Conditions for an energy difference from 2-RDM bounds: 6 electrons in 5 orbitals of the molecule C[SiH]=S with its C–Si bond stretched to 2.85 Å

The molecule CH₄SSi (SMILES C[SiH]=S), with its C–Si bond stretched from 1.89 to 2.85 Å. Its heavy atoms lie in the xy plane. Bond lengths in Å: Si–S 1.99. We keep 6 electrons in 5 atom-centred combinations of RHF/def2-SVP orbitals, and freeze the other 34. They are 1 = sp(C→Si), 2 = sp(Si→C), 3 = pz(Si), 4 = pz(S), 5 = p(S).

H = Σ h_pq E_pq + ½ Σ (pq|rs)(E_pq E_rs − δ_qr E_ps), where E_pq = a_p†a_q + b_p†b_q, and a and b annihilate up and down electrons. Our bounds are for this finite model, defined by these rounded integrals, with h_pq = h_qp, (pq|rs) = (qp|rs) = (rs|pq) and all others zero. All energies are in millihartree.
h11 = −1301, h22 = −1601, h33 = −1497, h44 = −1866, h55 = −1864, h12 = −92, h15 = −19, h25 = 65, h34 = −88
(11|11) = 587, (11|22) = 272, (11|33) = 199, (11|44) = 138, (11|55) = 143, (22|22) = 450, (22|33) = 348, (22|44) = 212, (22|55) = 219, (33|33) = 382, (33|44) = 237, (33|55) = 234, (44|44) = 475, (44|55) = 412, (55|55) = 452
(12|12) = 8, (13|13) = 1, (15|15) = 1, (23|23) = 39, (24|24) = 2, (25|25) = 5, (34|34) = 5, (35|35) = 2, (45|45) = 25
(11|12) = −1, (11|15) = −11, (11|25) = 11, (11|34) = −3, (22|12) = 11, (22|15) = 4, (22|25) = 11, (22|34) = −5, (33|12) = −2, (33|15) = 5, (33|25) = −1, (33|34) = 1, (44|12) = −9, (44|15) = −2, (44|25) = −8, (44|34) = 3, (55|12) = −9, (55|15) = −2, (55|25) = −10, (55|34) = 4
(12|15) = 1, (12|25) = 3, (12|34) = −1, (13|23) = 2, (13|24) = −1, (13|35) = 1, (13|45) = 1, (15|25) = −1, (15|34) = 1, (23|24) = −5, (23|35) = 2, (23|45) = −3, (24|35) = −1, (25|34) = −3, (35|45) = 1

Let Δ be the energy of the lowest doublet with 5 electrons less that of the lowest singlet with 6, which is an ionization energy within these orbitals. The difference of two lower bounds only estimates Δ. A rigorous window takes each lower bound against the other state's upper bound, so its width is the sum of the two gaps. Which conditions narrow it? The variational 2-RDM (two-electron reduced density matrix) lower bound, or bootstrap, is a semidefinite program. Its unknowns are the one- and two-body moments (expectation values), and it minimizes ⟨H⟩ under conditions that the true state meets. The moments that it finds, the minimizer, need not be those of any state. They can be taken real, and averaged over spin rotations and the changes of orbitals' signs that leave H unchanged. For an open shell, averaging over rotations makes the program smaller but the bound weaker. We start with the sum rules ⟨N⟩ = 6, ⟨E_pq N⟩ = 6⟨E_pq⟩ and ⟨S²⟩ = 0 for the singlet, or ⟨N⟩ = 5, ⟨E_pq N⟩ = 5⟨E_pq⟩ and ⟨S²⟩ = ¾ for the doublet, and with ⟨O†O⟩ ≥ 0 for every O that removes two electrons (the P condition), adds two (Q) or moves one (G). At each step we try further conditions, going on to larger ones, up to a limit, if none gains much. We shortlist them by their results, and from that list keep for both states the cheapest that narrows the window at least three quarters as much as the best. Where a cost differs between the states we give the larger.

For orbital 1, say, α1 = a1†a1, β1 = b1†b1, α1′ = 1 − α1, n1 = E11, m1 = 2 − n1, q1 = n1 − 1, S1 is its spin, and s1 projects on single occupation. Numbers are computed in floating point unless they are called proved. Proved bounds are rounded outwards. Unproved energies and gains can be off by 1 in their last digit, as we round them so that they add up. Working uses the printed numbers, an expectation value given without working uses the unrounded moments, and a 0 may be a small number rounded.

The upper bounds come from trial states. Their main configurations are given as the number of electrons in each orbital, with their weights rounded down.
With 6 electrons, the lowest singlet eigenvector is at −6459.772, with 11112 34.8%, 11022 27.8%, 20112 6.7%, 02022 6.3%, 02112 6.0%, 12021 5.2%.
With 5 electrons, the lowest doublet eigenvector is at −6123.347, with 11021 44.8%, 02021 17.2%, 11111 16.5%, 02111 5.1%, 20021 3.9%, 10112 2.9%.
They put Δ at 336.425.

Step 1. P, Q and G leave gaps of 2.104 and 6.882. So the difference of the two lower bounds has an error of −4.778, and the window on Δ has width 8.986.

We look at the singlet. We show a few of the moments, rounded, in units of 10⁻⁴. We mostly pick ones that differ a lot from the trial state's, or that a test below depends on.
moment | meaning | trial state | minimizer
q3 | excess electrons in pz(Si) | −4361 | −4274
s3 | pz(Si) singly occupied | 5093 | 5137
S1·S3 | spin correlation of sp(C→Si) and pz(Si) | −264 | −441
S2·S3 | spin correlation of sp(Si→C) and pz(Si) | 244 | 439
S2·S4 | spin correlation of sp(Si→C) and pz(S) | −269 | −457
E15 | an electron from p(S) to sp(C→Si) | 2864 | 2891
E32² | a pair from sp(Si→C) to pz(Si) | −179 | −349
Against the trial state, the minimizer changes the terms of H that move no electrons by −3.45. Among the others, it saves most on moving a pair from sp(Si→C) to pz(Si) (−0.67), then an electron from p(S) to sp(C→Si) (−0.30).

To find the numbered tests, we scan thousands of simple inequalities at the minimizer, and pick a few that it breaks, favouring short ones with a large estimated gain.

(1) X = q3 + q4, the electrons in pz(Si) and pz(S) less 2, takes integer values, so X² ≥ X.
⟨X⟩ = ⟨q3 + q4⟩ = −4274 + 4349 = 75
⟨X²⟩ = ⟨2 − s3 − s4 + 2 q3q4⟩ = 20000 − 5137 − 5135 + 2(−4843) = 42
⟨½X(X − 1)⟩ = ½(42) − ½(75) = −16.5, which is impossible. The trial state gives 7.

We look at the doublet.
moment | meaning | trial state | minimizer
S2·S5 | spin correlation of sp(Si→C) and p(S) | −1145 | −1483
S3·S4 | spin correlation of pz(Si) and pz(S) | −2103 | −2429
E52 | an electron from sp(Si→C) to p(S) | −3400 | −3789
E51n5 | an electron from sp(C→Si) to p(S), times electrons in p(S) | −1028 | −826
E21E52 | electrons from sp(C→Si) to sp(Si→C) and from sp(Si→C) to p(S) | −2506 | −3021
Against the trial state, the minimizer changes the terms of H that move no electrons by −5.09. Among the others, it saves most on moving an electron from sp(Si→C) to p(S) (−4.65).

Erdahl's T1 condition is ⟨O†O + OO†⟩ ≥ 0 for any sum O of products of three annihilators. The three-body terms cancel.
(2) This tests the amplitude for moving an electron from sp(C→Si) to p(S) with the T1 operators u = a1a2b5, v = a1b1a2 and w = a2a5b5, writing (u,v) for ⟨u†v + vu†⟩.
(u,u) = ⟨α1α2β5 + α1′α2′β5′⟩ = ⟨1 − α1 − α2 − β5 + α1α2 + α1β5 + α2β5⟩ = 254
(v,v) = ⟨α1β1α2 + α1′β1′α2′⟩ = ⟨1 − α1 − β1 − α2 + α1β1 + α1α2 + β1α2⟩ = 223
(w,w) = ⟨α2α5β5 + α2′α5′β5′⟩ = ⟨1 − α2 − α5 − β5 + α2α5 + α2β5 + α5β5⟩ = 259
(u,v) = ⟨b5†b1 − b5†b1α1 − b5†b1α2⟩ = 234
(u,w) = ⟨a5†a1 − a5†a1α2 − a5†a1β5⟩ = −296
(v,w) = ⟨a5†b5†b1a1⟩ = −92
For O = 3u − 2v + 2w, (O,O) = 9(254) + 4(223) + 4(259) − 12(234) + 12(−296) − 8(−92) = −1410, which is impossible. The trial state gives 216.

(3) X = α1 + α2 + α5 − 1 takes integer values, so X(X − 1) ≥ 0.
⟨½X(X − 1)⟩ = ⟨1 − α1 − α2 − α5 + α1α2 + α1α5 + α2α5⟩ = 10000 − 4020 − 5599 − 5433 + 229 + 2473 + 2321 = −29, which is impossible. The trial state gives 8.4. Mixing in 29/37.4 ≈ 78% of the trial state would repair it, so alone it can close at most that much of the gap.

T2 is like T1, but for products of a creator followed by two annihilators. T2′ extends T2 by letting each of its two squares add its own single annihilators, on any of the same orbitals, to O. Braces limit O to some orbitals. Three sets in braces give the orbitals for each of O's three factors. Doublet or quartet limits O to that spin. We can ask that a few orbitals have a positive reduced density matrix, with only the electron numbers and spins that the other orbitals can complete. Its higher moments are new unknowns, shared with any other condition on those orbitals.
A condition's cost is its number of Lagrange multipliers: one for an equation or inequality, and r(r + 1)/2 for each spin block with r rows, which makes 1000 for P, Q and G. Its gain is the rise in the bound when we add it and solve again.
To search for good orbitals for a type of condition, we estimate the gains of many choices for one state, solve with up to three of the most promising, and list the best for that state. Other candidates may just take the orbitals of a numbered test. In all we solve with 17 conditions, and list 10.
condition | cost | singlet's gain | doublet's gain | error | width
(3) alone | 1 | 0.000 | 0.087 | −4.691 | 8.899
quartet T2 on {1,2} | 3 | 0.000 | 0.000 | −4.778 | 8.986
(2) with any coefficients | 6 | 0.000 | 0.690 | −4.088 | 8.296
(1) for every choice of orbitals | 10 | 0.040 | 0.000 | −4.818 | 8.946
(3) for every choice of orbitals | 10 | 0.000 | 0.121 | −4.657 | 8.865
T1 on {2}{1,5}{1,5} | 11 | 0.061 | 1.164 | −3.675 | 7.761
density matrix of {3,4} | 15 | 0.040 | 0.168 | −4.650 | 8.778
doublet T2 on {1,2,5}†{3}{4} | 21 | 0.278 | 0.298 | −4.758 | 8.410
quartet T2 on {1,2,5} | 45 | 0.071 | 0.742 | −4.107 | 8.173
T2′ on {2,5}†{3}{4} | 81 | 0.200 | 0.239 | −4.739 | 8.547
We keep T1 on {2}{1,5}{1,5}, and the gaps become 2.043 and 5.718.

Step 2. The doublet has the larger gap.
moment | meaning | trial state | minimizer
n3m4 | electrons in pz(Si) times holes in pz(S) | 3198 | 3567
S2·S3 | spin correlation of sp(Si→C) and pz(Si) | 95 | 265
S2·S4 | spin correlation of sp(Si→C) and pz(S) | −102 | −257
S3·S4 | spin correlation of pz(Si) and pz(S) | −2103 | −2389
E52 | an electron from sp(Si→C) to p(S) | −3400 | −3612

The negative eigenvalues of the whole T1 matrix, over spin orbitals, add up to −1584 in those units, with most weight on products of the orbitals 124 (10%), 234 (9%), 345 (9%) and 123 (8%). Those of T2 add up to −6465, led by 2†34 (5%), 3†34 (4%), 3†12 (4%) and 1†34 (4%).

(4) This tests the spins and occupations of sp(C→Si), pz(Si) and pz(S) with the T1 operators u = b1a3a4, v = a1a3b4 and w = a1b3a4.
(u,u) = ⟨β1α3α4 + β1′α3′α4′⟩ = ⟨α4′ + β1α3 − β1α4′ − α3α4′⟩ = 1708 + 743 − 771 − 1688 = −8, which is already impossible
(v,v) = ⟨α1α3β4 + α1′α3′β4′⟩ = ⟨β4′ + α1α3 − α1β4′ − α3β4′⟩ = 1708 + 634 − 771 − 95 = 1476
(w,w) = ⟨α1β3α4 + α1′β3′α4′⟩ = ⟨α4′ + α1β3 − α1α4′ − β3α4′⟩ = 1708 + 743 − 631 − 95 = 1725
(u,v) = ⟨−a1†b4†b1a4⟩ = 140
(u,w) = ⟨−a1†b3†b1a3⟩ = −109
(v,w) = ⟨−a3†b4†b3a4⟩ = −1593
For O = 9u − 5v − 4w, (O,O) = 81(−8) + 25(1476) + 16(1725) − 90(140) − 72(−109) + 40(−1593) = −4620, which is impossible. The trial state gives 771.

(5) X = α1 + α2 + β3 + α5 − β4′ − 1 takes integer values, so X(X − 1) ≥ 0.
⟨½X(X − 1)⟩ = ⟨1 − α1 − α2 − β3 + 2 β4′ − α5 + α1α2 + α1β3 − α1β4′ + α1α5 + α2β3 − α2β4′ + α2α5 − β3β4′ + β3α5 − β4′α5⟩ = 10000 − 4006 − 5647 − 1712 + 2(1708) − 5343 + 209 + 743 − 771 + 2390 + 708 − 715 + 2397 − 1688 + 1139 − 1149 = −29, which is impossible. The trial state gives 14.9. So alone it can close at most 29/43.9 ≈ 66% of the gap.

We solve with 22 conditions, and list 11. From a long list like this one we also drop some at random, but never the best of all for that state.
condition | cost | singlet's gain | doublet's gain | error | width
(5) alone | 1 | 0.000 | 0.104 | −3.571 | 7.657
T1 on {1}{3}{4} | 4 | 0.002 | 0.064 | −3.613 | 7.695
density matrix of {3,4} | 15 | 0.031 | 0.033 | −3.673 | 7.697
T2′ on {3}†{3}{4} | 22 | 0.000 | 0.010 | −3.665 | 7.751
T2 on {1,2,5}†{3}{4} | 27 | 0.285 | 0.118 | −3.842 | 7.358
doublet T2 on {3,4}†{1,2}{1,2} | 36 | 0.490 | 0.064 | −4.101 | 7.207
(4) for every choice of orbitals | 60 | 0.039 | 0.174 | −3.540 | 7.548
density matrices of {1,3,4} and {2,3,4} | 206 | 1.118 | 0.747 | −4.046 | 5.896
T1 on {1,2,3,5} | 220 | 0.820 | 1.568 | −2.927 | 5.373
quartet T2 on {1,2,3}†{3,4}{1,2,4,5} | 231 | 0.800 | 0.687 | −3.788 | 6.274
T2′ on {1,2,3}†{4}{2,3} | 231 | 0.417 | 0.294 | −3.798 | 7.050
We keep the density matrices of {1,3,4} and {2,3,4}, and the gaps become 0.925 and 4.971.

Step 3. The doublet has the larger gap.
moment | meaning | trial state | minimizer
m4 | holes in pz(S) | 3013 | 3400
S2·S3 | spin correlation of sp(Si→C) and pz(Si) | 95 | 198
S2·S5 | spin correlation of sp(Si→C) and p(S) | −1145 | −1290
S3·S4 | spin correlation of pz(Si) and pz(S) | −2103 | −2314
E52 | an electron from sp(Si→C) to p(S) | −3400 | −3614

(6) This tests the amplitude for moving two electrons from pz(Si) and pz(S) to sp(Si→C) and p(S) with the T1 operators u = a1a2a5, v = a1a3a4 and w = a2a3a4.
(u,u) = ⟨α1α2α5 + α1′α2′α5′⟩ = ⟨1 − α1 − α2 − α5 + α1α2 + α1α5 + α2α5⟩ = 0
(v,v) = ⟨α1α3α4 + α1′α3′α4′⟩ = ⟨α4′ + α1α3 − α1α4′ − α3α4′⟩ = 45
(w,w) = ⟨α2α3α4 + α2′α3′α4′⟩ = ⟨α4′ + α2α3 − α2α4′ − α3α4′⟩ = 41
(u,v) = ⟨a2†a5†a4a3⟩ = 34
(u,w) = ⟨−a1†a5†a4a3⟩ = 34
(v,w) = ⟨a2†a1α3 − a2†a1α4′⟩ = 16
For O = 3u − v − w, (O,O) = 9(0) + 45 + 41 − 6(34) − 6(34) + 2(16) = −290, which is impossible. The trial state gives 59. So alone it can close at most 290/349 ≈ 83% of the gap.

We solve with 12 conditions, and list 5.
condition | cost | singlet's gain | doublet's gain | error | width
(6) alone | 1 | 0.000 | 0.074 | −3.972 | 5.822
quartet T2 on {1,2,5} | 45 | 0.093 | 0.479 | −3.660 | 5.324
density matrix of {1,2,5} | 103 | 0.370 | 1.550 | −2.866 | 3.976
T1 on {1,2,3,5} | 220 | 0.349 | 1.208 | −3.187 | 4.339
T2′ on {1,2}†{1,5}{2,5} | 231 | 0.080 | 0.259 | −3.867 | 5.557
We keep the density matrix of {1,2,5}, and the gaps become 0.555 and 3.421.

Step 4. The doublet has the larger gap.
moment | meaning | trial state | minimizer
S2·S3 | spin correlation of sp(Si→C) and pz(Si) | 95 | 180
S2·S4 | spin correlation of sp(Si→C) and pz(S) | −102 | −196
S3·S4 | spin correlation of pz(Si) and pz(S) | −2103 | −2296
E51 | an electron from sp(C→Si) to p(S) | −136 | −99
E32² | a pair from sp(Si→C) to pz(Si) | −309 | −448

We solve with 23 conditions, and list 10.
condition | cost | singlet's gain | doublet's gain | error | width
quartet T2 on {1,2,3} | 45 | 0.000 | 0.000 | −2.866 | 3.976
density matrix of {3,4,5} | 103 | 0.000 | 0.872 | −1.994 | 3.104
doublet T2 on {3,4}†{1,2,5}{1,2,5} | 171 | 0.070 | 0.168 | −2.768 | 3.738
T1 on {1,2,3,5} | 220 | 0.078 | 0.339 | −2.605 | 3.559
T2′ on {3,4}†{1,2,5}{1,2,5} | 427 | 0.072 | 0.179 | −2.759 | 3.725
T1 on {1,2,4}{1,3,5}{1,4,5} | 520 | 0.131 | 0.575 | −2.422 | 3.270
T2′ on {3,4,5} | 606 | 0.000 | 0.107 | −2.759 | 3.869
all of T1 | 875 | 0.373 | 1.222 | −2.017 | 2.381
doublet T2 on {2,3,4}†{1,3,5}{1,2,3,5} | 1035 | 0.098 | 0.232 | −2.732 | 3.646
quartet T2 | 1275 | 0.407 | 0.233 | −3.040 | 3.336
We keep all of T1, and the gaps become 0.182 and 2.199.

Step 5. The doublet has the larger gap.
moment | meaning | trial state | minimizer
m4 | holes in pz(S) | 3013 | 3222
n3 | electrons in pz(Si) | 3036 | 3232
S3·S4 | spin correlation of pz(Si) and pz(S) | −2103 | −2264
E51 | an electron from sp(C→Si) to p(S) | −136 | −121
E52 | an electron from sp(Si→C) to p(S) | −3400 | −3426

We solve with 9 conditions, and list 6.
condition | cost | singlet's gain | doublet's gain | error | width
quartet T2 | 1275 | 0.072 | 0.000 | −2.089 | 2.309
T2 on {1,2,3,4}†{1,3}{1,2,3,4} | 1386 | 0.001 | 0.007 | −2.011 | 2.373
T2′ on {2,3,4,5} | 2928 | 0.009 | 0.792 | −1.234 | 1.580
T2 on {1,2,3,4,5}†{3,4}{1,2,4,5} | 3480 | 0.066 | 0.665 | −1.418 | 1.650
T2′ on {1,2,3}†{1,2,4,5}{1,2,3,4,5} | 3868 | 0.118 | 0.667 | −1.468 | 1.596
all of T2 | 9150 | 0.175 | 0.992 | −1.200 | 1.214
We keep all of T2, and the gaps become 0.007 and 1.207.

Step 6. The doublet has the larger gap.
moment | meaning | trial state | minimizer
S2·S3 | spin correlation of sp(Si→C) and pz(Si) | 95 | 142
S3·S5 | spin correlation of pz(Si) and p(S) | −151 | −244
S4·S5 | spin correlation of pz(S) and p(S) | 139 | 224
E52 | an electron from sp(Si→C) to p(S) | −3400 | −3473
E32² | a pair from sp(Si→C) to pz(Si) | −309 | −371

We solve with 3 conditions, and list 2.
condition | cost | singlet's gain | doublet's gain | error | width
density matrix of {1,2,3,5} | 750 | 0.006 | 0.625 | −0.581 | 0.583
quartet T2 | 1275 | 0.000 | 0.000 | −1.200 | 1.214
We keep the density matrix of {1,2,3,5}, and the gaps become 0.001 and 0.582.

For comparison, P, Q and G would leave 0.266 and 2.482 with all of T1 at a cost of 875, or 0.008 and 0.579 with all of T2′ at a cost of 10455.

For the member of the multiplet with Sz = S, which S₊ annihilates, instead of the average over rotations, P, Q and G alone would cost 2795 and leave an energy gap of 2.332 for the doublet.

For the conditions that we kept, the Lagrange multipliers write H as a constant plus terms with nonnegative expectation values (a sum-of-squares certificate, too long to print). Rounding them and the trial states, checking in exact arithmetic and rounding the result outwards proves −6459.773 ≤ E(singlet) ≤ −6459.772 and −6123.930 ≤ E(doublet) ≤ −6123.347.
So 335.842 ≤ Δ ≤ 336.426.